Extending a lower bound as orbitals are added: one O–H σ bond and one O–O σ bond of the hydroperoxide ion with its O2–O1–H angle at 105°

The hydroperoxide ion (HO₂⁻, SMILES O[O-], with its heavy atoms numbered from the left), with its O2–O1–H angle set to 105°. Bond lengths in Å: O1–O2 1.46; O1–H 0.96. We keep 4 electrons in 4 localized RHF/cc-pVDZ orbitals, and freeze the other 14. Filled in the mean field: 1 = σ(O1–O2), 2 = σ(O1–H). Empty: 3 = σ*(O1–O2), 4 = σ*(O1–H).

Let a_p and b_p remove an up and a down electron from orbital p, and E_pq = a_p†a_q + b_p†b_q. Then H = Σ h_pq E_pq + ½ Σ (pq|rs) (E_pq E_rs − δ_qr E_ps) is defined by these rounded integrals, with h_pq = h_qp and (pq|rs) = (qp|rs) = (rs|pq). Any others are set to zero. That can drop small repulsion integrals, apart from their mean field, which we add to h. With that and the rounding, this H is only a model of the active space. Energies are in millihartree.
h11 = −2296, h22 = −2524, h33 = −1317, h44 = −1356, h12 = −265, h13 = −344, h14 = −33, h23 = −51, h24 = −337, h34 = −17
(11|11) = 761, (11|22) = 537, (11|33) = 675, (11|44) = 486, (22|22) = 837, (22|33) = 453, (22|44) = 707, (33|33) = 719, (33|44) = 417, (44|44) = 665
(12|12) = 32, (13|13) = 204, (14|14) = 20, (23|23) = 21, (24|24) = 181, (34|34) = 15
(11|12) = 43, (11|13) = 67, (11|23) = 34, (11|24) = 132, (11|34) = −7, (22|12) = 36, (22|13) = 150, (22|14) = 24, (22|24) = 90, (33|12) = 20, (33|13) = −52, (33|14) = −4, (33|23) = 31, (33|24) = 106, (33|34) = −10, (44|12) = 20, (44|13) = 130, (44|14) = 15, (44|23) = −5, (44|24) = 42, (44|34) = −5
(12|13) = 18, (12|14) = 19, (12|23) = 23, (12|24) = 15, (12|34) = 16, (13|14) = 2, (13|23) = −9, (13|24) = 69, (13|34) = −5, (14|23) = 14, (14|24) = −7, (14|34) = 16, (23|24) = 5, (23|34) = 14, (24|34) = −12

We have numbered the empty orbitals roughly in order of falling occupation, from a preliminary diagonalization of the whole active space. We begin with orbitals 1 to 3, dropping every term of H that has another, and then bring back orbital 4. H, E₀, the operators and the sums over orbitals always refer to the orbitals kept so far.

E₀ is the lowest energy of this finite-basis H for 4 electrons with total spin 0. ⟨H⟩ is linear in the moments γ_pq = ⟨E_pq⟩ and Γ(pq|rs) = ⟨E_pq E_rs⟩ − δ_qr γ_ps, the spin-free one- and two-electron reduced density matrices (RDMs). As H is real, we can take the state to be real, with γ_pq = γ_qp and Γ(pq|rs) = Γ(rs|pq) = Γ(qp|sr). Minimizing ⟨H⟩ over all values of the moments that meet a chosen set of necessary conditions is a semidefinite program, and gives a lower bound (the variational 2-RDM method, or bootstrap).

Our operators are the excitations E_pq, the triplet excitations M_pq = √6 b_p†a_q, the singlet pairs S_pq = b_q a_p + b_p a_q, the triplet pairs T_pq = √6 a_q a_p, the hole pairs S† and T†, and c_p = √2 a_p and c†. The square roots only clear fractions. Averaging a state over all directions of its spin leaves γ and Γ unchanged, so we always do so, for trial states too. Then γ and Γ determine the averages of our operators' products. Normal ordering gives
⟨E_pq†E_rs⟩ = δ_pr γ_qs + Γ(qp|rs)
⟨S_pq†S_rs⟩ = Γ(pr|qs) + Γ(ps|qr)
For holes, add 2δ_pq w_rs + 2δ_rs w_pq − δ_ps w_rq − δ_rq w_ps to each Γ(pq|rs), where w = δ − γ.

The N-representability conditions that we impose are:
- Sum rules, two for the number of electrons and one for the total spin: Σ γ_pp = 4, Σ_r Γ(pq|rr) = 3γ_pq and Σ_r Γ(pr|rq) = 0.
- Box bounds: 0 ≤ γ_pp ≤ 2, 0 ≤ Γ(pp|qq) ≤ 4, and any other γ is within ±1 and Γ within ±2.
- ⟨A†A⟩ ≥ 0 for each single operator A above.
- The square O†O has ⟨O†O⟩ ≥ 0 for every real combination O of the operators in a chosen basis, so that their moment matrix ⟨A†B⟩ is positive semidefinite. It has a block for each type of operator, and the constant 1 counts as type E. Complete blocks give the P (S, T), Q (S†, T†) and G (E, M) conditions. With only two holes, as at the start, Q alone would already be exact.

This H is small enough to diagonalize, so we do that first. To make a trial state, we take the main kets of the exact lowest state, and optimize and round their amplitudes. This trial state, which we don't normalize, gives an upper bound. In its kets, pq creates the singlet pair a_p†b_q† + a_q†b_p†, and pp creates a_p†b_p†.
ψ = 100|11 22⟩ − 13|22 33⟩ − 2|12 33⟩ − 2|13 22⟩ − |11 33⟩
Its energy is U ≈ −5985.286, and its correlation energy, counted from its first ket, is 27. The orbitals hold 1.97, 2.00 and 0.04 electrons, each rounded separately. By the gap we mean U minus the lower bound, and by a gain or loss a rise or fall of the lower bound. We also solve with complete blocks beforehand, and use that bound and E₀ to judge our progress and decide when to stop.

We start with these operators in the basis:
Complete blocks: E, M
The bound is then −5985.610.

At each step we look for single operators or small groups that would rule out the current minimizer, and shortlist them, mainly by cheap estimates that use ψ. We try each candidate by solving again, and keep the one that raises the bound most per operator. Those that we show or work through are picked afterwards: the winner, and a sample that favours large gains and violations. Choices are made before rounding, and ties or very near ties are broken arbitrarily. Gains, losses and computed bounds follow from the rounded gaps, so a very small gain or loss shows as zero. Moments, matrix entries, weights and other diagnostics are each rounded from unrounded values, so they can disagree in the last digits, or show as zero when small. Numbers are computed in floating point unless they are called proved. Proved bounds are rounded outwards, and the windows between them come from the printed numbers, as do percentages. By the minimizer we mean the optimal moments, taken near their analytic centre if they aren't unique.

We add nothing here, and accept this gap against the 0.111 that complete blocks would leave. We try removing each operator in turn, and drop E12, E22 and M33, which add little. The gap is then 0.327.

The sum-of-squares certificate for the conditions that we chose, rounded to rational numbers and verified in exact arithmetic, proves E₀ ≥ −5985.614.

With the trial state, we have proved −5985.614 ≤ E₀ ≤ −5985.285, a window of 0.329, or 1.2% of ψ's correlation energy. Our earlier diagonalization gave E₀ ≈ −5985.397, so the lower bound is off by 0.217 and the upper by 0.112.

Now bring back orbital 4, σ*(O1–H). That can lower E₀, so the last lower bound need not hold.

As before, we first diagonalize H, solve with complete blocks, and make a trial state:
ψ = 500|11 22⟩ − 64|22 33⟩ − 45|11 44⟩ − 9|13 24⟩ − 8|12 33⟩ − 8|13 22⟩ + 6|12 34⟩ − 6|12 44⟩ + 6|33 44⟩ − 5|11 33⟩ − 5|22 44⟩
Its energy is U ≈ −6007.348, and its correlation energy, counted from its first ket, is 49. The orbitals hold 1.96, 1.98, 0.04 and 0.02 electrons.

With the basis that we have, the bound is −8571.

The dual solution is a certificate: it writes ⟨H⟩ as the bound plus nonnegative terms, such as weighted squares. A term's slack is its value in ψ, so the slacks add up to the gap and show where the bound, or ψ, falls short. In a tight certificate, an operator's square can therefore have a large weight only if the operator nearly annihilates ψ. A certificate's split into squares isn't unique, so squares that we quote in different places can come from different splits.

No operator in the basis acts on the new orbital yet. So for as long as box bounds account for over 30% of the gap, we try whole classes of operators that do, and keep the class that gains most per operator if it closes at least a fifth of the gap. The gap is 2564.
Terms with most slack, taking at most one from each block: 181(2 + Γ(24|24)) has 330; 138(2 + Γ(13|42)) has 279.
The off-diagonal moments that lower the minimizer's energy most, relative to ψ, are γ24 = 1 (0.00 in ψ; coefficient −674 in ⟨H⟩, counting every term with this moment), Γ(11|24) = −2 (0.00 in ψ; coefficient 264 in ⟨H⟩) and Γ(24|24) = −2 (−0.18 in ψ; coefficient 181 in ⟨H⟩).
add | gain
E14, E24, E34 | 1665
E14, E24, E34, E41, E42, E43, E44 | 2537
E41, E42, E43 | 1269
M14, M24, M34 | 1696
M14, M24, M34, M41, M42, M43, M44 | 2497
M41, M42, M43 | 1360
S14, S24, S34, S44 | 374
S14†, S24†, S34†, S44† | 190
T14, T24, T34 | 0
T14†, T24†, T34† | 0
We keep M14, M24 and M34.

The gap is 868.
Terms with most slack: 181(2 + Γ(24|24)) has 330; 76(2 + Γ(11|24)) has 152.
Off the diagonal, the energy is lowered most by Γ(11|24) = −2 (0.00 in ψ; coefficient 264 in ⟨H⟩), Γ(24|24) = −2 (−0.18 in ψ; coefficient 181 in ⟨H⟩), Γ(24|33) = −1.28 (0.00 in ψ; coefficient 212 in ⟨H⟩) and Γ(22|24) = −0.99 (0.00 in ψ; coefficient 180 in ⟨H⟩).
add | gain
E14, E24, E34 | 302
E14, E24, E34, E41, E42, E43, E44 | 846
E41, E42, E43 | 296
M41, M42, M43 | 779
M41, M42, M43, M44 | 801
S14, S24, S34, S44 | 244
S14†, S24†, S34†, S44† | 218
T14, T24, T34 | 0
T14†, T24†, T34† | 1
We keep M41, M42 and M43.

In tables, O combines the new operators, and perhaps some already in the basis, so that its square has a negative average at the minimizer.

Steps 1 and 2, showing only what we keep:
step | gap | add | O | ⟨O†O⟩ | in ψ | gain
1 | 88.9 | E42 | E13 + 0.4 E42 | −0.27 | 0.28 | 42.3
2 | 46.6 | M33 | M33 + M34 | −12 | 0.1 | 26.2

If a square averages to −v at the minimizer, forcing it up to zero should raise the bound by about kv²/2, where k is its stiffness. A new operator often gains more than that, since it allows other squares too. One extra solve gives the stiffness of every square: 1/k = gᵀ(∇²Φ)⁻¹g, where g is the gradient of that average with respect to the independent moments, and Φ = −μ Σ log det is the interior-point solver's barrier, summed over the blocks and scalar inequalities, at the central path's point with μ = gap/200.

Step 3. The gap is 20.39. We try 22 candidates, and show 9.
Terms with most slack: the square of E13 − 0.51 E33 − 0.4 E11 + 0.83 + … with weight 426 has 6; the square of M22 + 0.34 M33 + 0.33 M11 − 0.27 M21 + … with weight 221 has 6.
(a) The minimizer has Γ(13|24) = −0.24 (−0.09 in ψ; coefficient 138 in ⟨H⟩) and Γ(13|42) = −0.02 (0.02 in ψ; coefficient 138 in ⟨H⟩). For A = E24, B = E13, C = E31 and D = E42,
⟨A†A⟩ = γ44 + Γ(24|42) = 0.03
⟨A†B⟩ = Γ(13|42) = −0.024, ⟨B†B⟩ = γ33 + Γ(13|31) = 0.07
⟨A†C⟩ = Γ(13|24) = −0.24, ⟨B†C⟩ = Γ(13|13) = −0.28, ⟨C†C⟩ = γ11 + Γ(13|31) = 1.96
⟨A†D⟩ = Γ(24|24) = −0.23, ⟨B†D⟩ = Γ(13|24) = −0.24, ⟨C†D⟩ = Γ(13|42) = −0.02, ⟨D†D⟩ = γ22 + Γ(24|42) = 1.97
So O = A + 0.8B + 0.2C + 0.2D has ⟨O†O⟩ = −0.16, against 0.018 in ψ.
Adding E24 would give the enlarged matrix the lowest eigenvalue −0.10, whose eigenvector's square has stiffness 1300, which suggests a gain of 6.5. It gains 10.77.
(b) The minimizer has Γ(12|34) = −0.035 (−0.002 in ψ; coefficient 32 in ⟨H⟩), γ11 = 1.941 (1.964 in ψ), γ44 = 0.028, Γ(12|21) = −1.930 and Γ(34|43) = −0.018. For O = E21 + E34,
⟨O†O⟩ = [γ11 + Γ(12|21)] + [γ44 + Γ(34|43)] + 2Γ(12|34) = 0.011 + 0.010 − 0.070 = −0.049, against 0.038 in ψ.
Adding E34 would give eigenvalue −0.026 and stiffness 1300, so we expect 0.44. It gains 0.37.
Gains from other candidates: E14 → 0.11; S11, S22 and S44 → 1.25; S13† and S24† → 0.82; S14† and S24† → 0.15; S22†, S33† and S44† → 1.90; T13 and T24 → 0.44; T13† and T24† → 0.44.
We keep E24, which moves an electron from σ*(O1–H) to σ(O1–H). To see why E24 and E42 go together, note that E24|11 44⟩ = E42|11 22⟩. These kets have amplitudes −45 and 500 in ψ, so they cancel in E24 + 0.09 E42. Its square averages to 0.0048 in ψ, against 0.021 for E24 alone. The new certificate has E24 in the square of E24 + 0.17 E13 + 0.11 E42 + 0.07 E31 − 0.29 + …, with weight 448, and its cross terms with E24 supply 63 of the coefficient 138 of Γ(13|24) in ⟨H⟩.

Step 4. The gap is 9.62. We try 22 candidates, and show 6.
Slack in each block or other part of the certificate, leaving out any that rounds to zero: E 1.4, M 8.2.
Terms with most slack: the square of M23 + 0.7 M24 − 0.69 M21 − 0.61 M12 + … with weight 20 has 2.6; the square of E33 + E11 + 0.39 E24 − 2 + … with weight 427 has 0.7.
Off the diagonal, the energy is lowered most by Γ(24|24) = −0.210 (−0.178 in ψ; coefficient 181 in ⟨H⟩), Γ(13|13) = −0.269 (−0.251 in ψ; coefficient 204 in ⟨H⟩) and Γ(14|14) = −0.19 (−0.02 in ψ; coefficient 20 in ⟨H⟩).
add | lowest eigenvector of the enlarged matrix | eigenvalue −v | eigenvector's square in ψ | k | kv²/2 | gain
E34 | 0.7 E21 + 0.7 E34 − 0.1 E33 − 0.05 E24 + … | −0.026 | 0.019 | 4100 | 1.4 | 1.11
E43 | 0.8 E21 + 0.6 E43 − 0.1 E33 − 0.04 + … | −0.026 | 0.0094 | 4200 | 1.4 | 1.56
S13†, S24† | 0.7 S24† + 0.7 S13† | −0.012 | 0.0037 | 9300 | 0.67 | 0.83
T13, T24 | 0.7 T13 + 0.7 T24 | −0.048 | 0.0012 | 1200 | 1.4 | 1.39
T13†, T24† | 0.7 T24† + 0.7 T13† | −0.048 | 0.0012 | 1200 | 1.4 | 1.39
T14†, T23† | 0.8 T23† + 0.6 T14† | −0.025 | 0.034 | 1600 | 0.50 | 0.50
We keep E43, which moves an electron from σ*(O1–O2) to σ*(O1–H). Since E43 takes an electron from the nearly empty σ*(O1–O2), it nearly annihilates ψ, and its square averages to only 0.037 there. The new certificate has E43 in the square of E21 + 0.74 E13 + 0.6 E43 − 0.17 E33 + …, with weight 87, and its cross terms with E43 supply −18 of the coefficient −20 of Γ(33|34) in ⟨H⟩.

Step 5. The gap is 8.06. We try 22 candidates, and show 7.
add | eigenvector | −v | in ψ | k | kv²/2 | gain
E12 | 0.5 E43 + 0.5 E21 + 0.4 E12 − 0.3 E33 + … | −0.0064 | 0.015 | 11000 | 0.23 | 1.40
E34 | 0.7 E21 + 0.6 E34 + 0.4 E43 − 0.1 E33 + … | −0.021 | 0.015 | 3500 | 0.77 | 0.45
S11, S33, S44 | 0.7 S33 + 0.7 S44 + 0.2 S11 | −0.061 | 0.032 | 550 | 1.0 | 0.42
S11†, S33† | S11† + 0.1 S33† | −0.0010 | 0.00084 | 18000 | 0.01 | 0.00
S11†, S33†, S44† | S11† + 0.1 S33† + 0.08 S44† | −0.028 | 0.021 | 5100 | 2.0 | 1.84
T13, T23, T24 | 0.7 T13 + 0.7 T24 − 0.2 T23 | −0.042 | 0.0018 | 1200 | 1.1 | 0.79
T13, T24 | 0.7 T13 + 0.7 T24 | −0.039 | 0.0012 | 1100 | 0.84 | 0.38
We keep E12, which moves an electron from σ(O1–H) to σ(O1–O2). Since E12 puts an electron into the nearly full σ(O1–O2), it nearly annihilates ψ, and its square averages to only 0.038 there. The new certificate has E12 in the square of E33 + 0.94 E11 − 0.25 E12 − 0.16 E43 − 1.89 + …, with weight 341, and its cross terms with E12 supply 28 of the coefficient 32 of Γ(12|34) in ⟨H⟩.

Step 6. The gap is 6.66. We try 22 candidates, and show 9.
Terms with most slack: the square of E13 + 0.99 E21 + 0.78 E43 + 0.98 + … with weight 58 has 1.4; the square of M14 − 0.32 M21 − 0.2 M43 + 0.18 M22 + … with weight 36 has 1.4.
(a) The minimizer has Γ(14|14) = −0.16 (−0.02 in ψ; coefficient 20 in ⟨H⟩) and Γ(23|23) = −0.14 (−0.02 in ψ; coefficient 21 in ⟨H⟩). For A = S11†, B = S22†, C = S33† and D = S44†,
⟨A†A⟩ = 4 − 4γ11 + 2Γ(11|11) = 0.08
⟨A†B⟩ = 2Γ(12|12) = 0.006, ⟨B†B⟩ = 4 − 4γ22 + 2Γ(22|22) = 0.04
⟨A†C⟩ = 2Γ(13|13) = −0.54, ⟨B†C⟩ = 2Γ(23|23) = −0.28, ⟨C†C⟩ = 4 − 4γ33 + 2Γ(33|33) = 3.91
⟨A†D⟩ = 2Γ(14|14) = −0.32, ⟨B†D⟩ = 2Γ(24|24) = −0.40, ⟨C†D⟩ = 2Γ(34|34) = 0.00, ⟨D†D⟩ = 4 − 4γ44 + 2Γ(44|44) = 3.95
So O = A + B + 0.2C + 0.2D has ⟨O†O⟩ = −0.17, against 0.055 in ψ.
Adding S11†, S22†, S33† and S44† would give eigenvalue −0.086 and stiffness 770, so we expect 2.8. They gain 2.75.
(b) The minimizer has Γ(14|14) = −0.158 (−0.02 in ψ; coefficient 20 in ⟨H⟩), Γ(11|11) = 1.95, Γ(12|12) = 0.00, Γ(22|22) = 1.97, Γ(24|24) = −0.200 and Γ(44|44) = 0.023. For O = S44 + 0.1 S11 + 0.1 S22,
⟨O†O⟩ = 2Γ(44|44) + 0.02Γ(11|11) + 0.02Γ(22|22) + 0.4Γ(14|14) + 0.4Γ(24|24) + 0.04Γ(12|12) = 0.0460 + 0.0390 + 0.0394 − 0.0632 − 0.0800 + 0.0000 = −0.0188, against 0.033 in ψ.
Adding S11, S22 and S44 would give eigenvalue −0.020 and stiffness 4100, so we expect 0.82. They gain 0.85.
Gains from other candidates: E34 → 0.65; S11, S22, S33 and S44 → 1.54; S13 and S24 → 0.07; S11†, S22† and S33† → 0.53; S11†, S33† and S44† → 1.24; T13†, T14†, T23† and T24† → 0.56; T13† and T24† → 0.11.
We keep S11†, S22†, S33† and S44†. Note that S22†|11 44⟩ = S44†|11 22⟩. These kets have amplitudes −45 and 500 in ψ, so they cancel in S22† + 0.09 S44†. Its square averages to 0.00043 in ψ, against 0.032 for S22† alone. The new certificate has S44† in the square of S11† + 0.89 S22† + 0.16 S33† + 0.12 S44†, with weight 35, and its cross terms with S44† supply 17 of the coefficient 20 of Γ(14|14) in ⟨H⟩.

Step 7. The gap is 3.91. We try 18 candidates, and show 6.
Slack by part: E 1.98, M 1.72, S† 0.21.
Terms with most slack: the square of E11 + 0.95 E33 + 0.81 E21 − 2 + … with weight 123 has 0.8; the square of M11 + 0.54 M33 − 0.32 M24 + 0.28 M22 + … with weight 98 has 0.6.
Off the diagonal, the energy is lowered most by Γ(24|24) = −0.189 (−0.178 in ψ; coefficient 181 in ⟨H⟩), Γ(13|13) = −0.259 (−0.251 in ψ; coefficient 204 in ⟨H⟩), Γ(13|22) = −0.059 (−0.054 in ψ; coefficient 300 in ⟨H⟩) and Γ(14|22) = −0.022 (0.000 in ψ; coefficient 48 in ⟨H⟩).
add | eigenvector | −v | in ψ | k | kv²/2 | gain
E14 | 0.7 E23 − 0.7 E14 − 0.2 E21 + 0.1 E12 + … | −0.012 | 0.0018 | 1600 | 0.12 | 0.25
E34 | 0.6 E34 + 0.5 E43 + 0.5 E21 + 0.3 E12 + … | −0.020 | 0.013 | 1400 | 0.28 | 0.76
S11, S33, S44 | 0.8 S33 + 0.6 S44 + 0.1 S11 | −0.044 | 0.019 | 390 | 0.38 | 0.24
S22, S33, S44 | 0.9 S44 + 0.5 S33 + 0.09 S22 | −0.024 | 0.023 | 530 | 0.15 | 0.12
S13† | 0.8 S22† + 0.6 S13† + 0.08 S11† + 0.08 S44† + … | −0.0084 | 0.0027 | 3400 | 0.12 | 0.18
T13, T24 | 0.7 T13 + 0.7 T24 | −0.024 | 0.0012 | 560 | 0.16 | 0.14
We keep E34, which moves an electron from σ*(O1–H) to σ*(O1–O2). The new certificate has E34 in the square of E33 + 0.95 E11 − 0.37 E34 − 0.11 E43 − 1.89 + …, with weight 148, and its cross terms with E34 supply 12 of the coefficient 15 of Γ(34|34) in ⟨H⟩.

Step 8. The gap is 3.15. We try 22 candidates.
As a check, we then solve for each operator not yet in block E, with these gains: E14 → 0.22; E22 → 0.18; E41 → 0.21; E44 → 0.18.
And for each not yet in block S†: S12† → 0.01; S13† → 0.07; S14† → 0.00; S23† → 0.02; S24† → 0.05; S34† → 0.01.
The best of these is also the best of our candidates. We keep E14, which moves an electron from σ*(O1–H) to σ(O1–O2).

Step 9. The gap is 2.925. We try 22 candidates, and show 10.
Terms with most slack: the square of E11 + 0.99 E33 + 0.62 E21 − 2 + … with weight 216 has 0.8; the square of M11 + 0.58 M33 − 0.49 M24 − 0.35 M13 + … with weight 110 has 0.37.
Off the diagonal, the energy is lowered most by Γ(13|22) = −0.060 (−0.054 in ψ; coefficient 300 in ⟨H⟩), Γ(24|24) = −0.186 (−0.178 in ψ; coefficient 181 in ⟨H⟩) and Γ(13|13) = −0.257 (−0.251 in ψ; coefficient 204 in ⟨H⟩).
add | eigenvector | −v | in ψ | k | kv²/2 | gain
E41 | 0.7 E14 − 0.4 E24 + 0.4 E21 + 0.04 E41 + … | −0.0023 | 0.0047 | 94000 | 0.25 | 0.253
S11, S12, S33 | S33 + 0.1 S11 − 0.03 S12 | −0.0020 | 0.00044 | 18000 | 0.036 | 0.049
S11, S33, S44 | 0.9 S33 + 0.4 S44 + 0.1 S11 | −0.010 | 0.013 | 790 | 0.040 | 0.087
S13, S24 | 0.7 S13 + 0.7 S24 | −0.0036 | 0.0037 | 18000 | 0.12 | 0.087
S13†, S24† | 0.6 S13† + 0.6 S24† + 0.5 S22† + 0.3 S11† + … | −0.0075 | 0.0025 | 5100 | 0.14 | 0.180
S24† | 0.8 S11† + 0.4 S24† + 0.3 S22† + 0.1 S33† + … | −0.0013 | 0.0037 | 6400 | 0.005 | 0.018
T13, T23, T24 | 0.8 T13 + 0.5 T24 − 0.1 T23 | −0.0071 | 0.00067 | 11000 | 0.28 | 0.385
T13†, T14†, T24† | 0.8 T24† + 0.5 T13† + 0.1 T14† | −0.0071 | 0.00067 | 11000 | 0.28 | 0.385
T13†, T24† | 0.8 T24† + 0.6 T13† | −0.0061 | 0.0014 | 9900 | 0.18 | 0.226
T14†, T24† | T24† + 0.1 T14† | −0.0022 | 0.0013 | 37000 | 0.090 | 0.083
We keep E41, which moves an electron from σ(O1–O2) to σ*(O1–H).

Step 10. The gap is 2.672. We try 22 candidates, and show 8.
Slack by part: single operators 0.04, E 1.66, M 0.76, S† 0.21.
add | eigenvector | −v | in ψ | k | kv²/2 | gain
S11, S22, S44 | S44 + 0.09 S22 + 0.04 S11 | −0.0023 | 0.0041 | 16000 | 0.042 | 0.065
S13, S24 | 0.7 S13 + 0.7 S24 | −0.0042 | 0.0037 | 19000 | 0.17 | 0.117
S13†, S24† | 0.6 S13† + 0.6 S24† + 0.5 S22† + 0.09 S11† + … | −0.0074 | 0.0024 | 5000 | 0.14 | 0.203
T13, T23, T24 | 0.8 T13 + 0.6 T24 − 0.09 T23 | −0.0079 | 0.00066 | 15000 | 0.47 | 0.438
T13, T24 | 0.8 T13 + 0.6 T24 | −0.0070 | 0.0013 | 13000 | 0.32 | 0.293
T13†, T14†, T24† | 0.8 T24† + 0.6 T13† + 0.09 T14† | −0.0079 | 0.00066 | 15000 | 0.47 | 0.438
T13†, T24† | 0.8 T24† + 0.6 T13† | −0.0070 | 0.0013 | 13000 | 0.32 | 0.293
T14†, T24† | T24† + 0.1 T14† | −0.0021 | 0.0013 | 42000 | 0.093 | 0.077
We keep T13 and T24. The new certificate has T13 in the square of T13 + 0.64 T24, with weight 62.

With 20 operators added, the gap is 2.379. We stop here to keep the program small. We try removing each operator in turn, and drop M43, which adds little. The gap is then 2.408.

The sum-of-squares certificate for the conditions that we chose, rounded to rational numbers and verified in exact arithmetic, proves E₀ ≥ −6009.757. These are some of its main squares:
weight | operator | slack
514 | E24 + 0.16 E13 + 0.1 E42 + 0.07 E31 + … | 0.18
420 | E33 + 0.98 E11 − 0.37 E13 − 1.98 + … | 0.46
345 | E13 + 0.13 E31 + 0.09 E21 − 0.08 E12 + … | 0.20
110 | M24 − 0.31 M33 − 0.29 M11 − 0.16 M22 + … | 0.11
84 | M13 − 0.38 M11 − 0.12 M31 − 0.12 M21 + … | 0.15
The sum E11 + E33 counts the electrons in σ(O1–O2) and σ*(O1–O2) together, and that number fluctuates much less than its parts: its variance is 0.0016 in ψ, against 0.068 for E33 alone.

With the trial state, we have proved −6009.757 ≤ E₀ ≤ −6007.347, a window of 2.410, or 4.9% of ψ's correlation energy. Our earlier diagonalization gave E₀ ≈ −6007.481, so the lower bound is off by 2.276 and the upper by 0.134.

Here is a summary, with the gaps that complete blocks would leave, alone and with the T1 and T2 conditions (⟨O†O + OO†⟩ ≥ 0 for every cubic O):
orbitals | operators kept | gap | with P, Q and G | with T1 and T2 too
3 | 16 | 0.327 | 0.111 | 0.111
4 | 35 | 2.408 | 1.124 | 0.133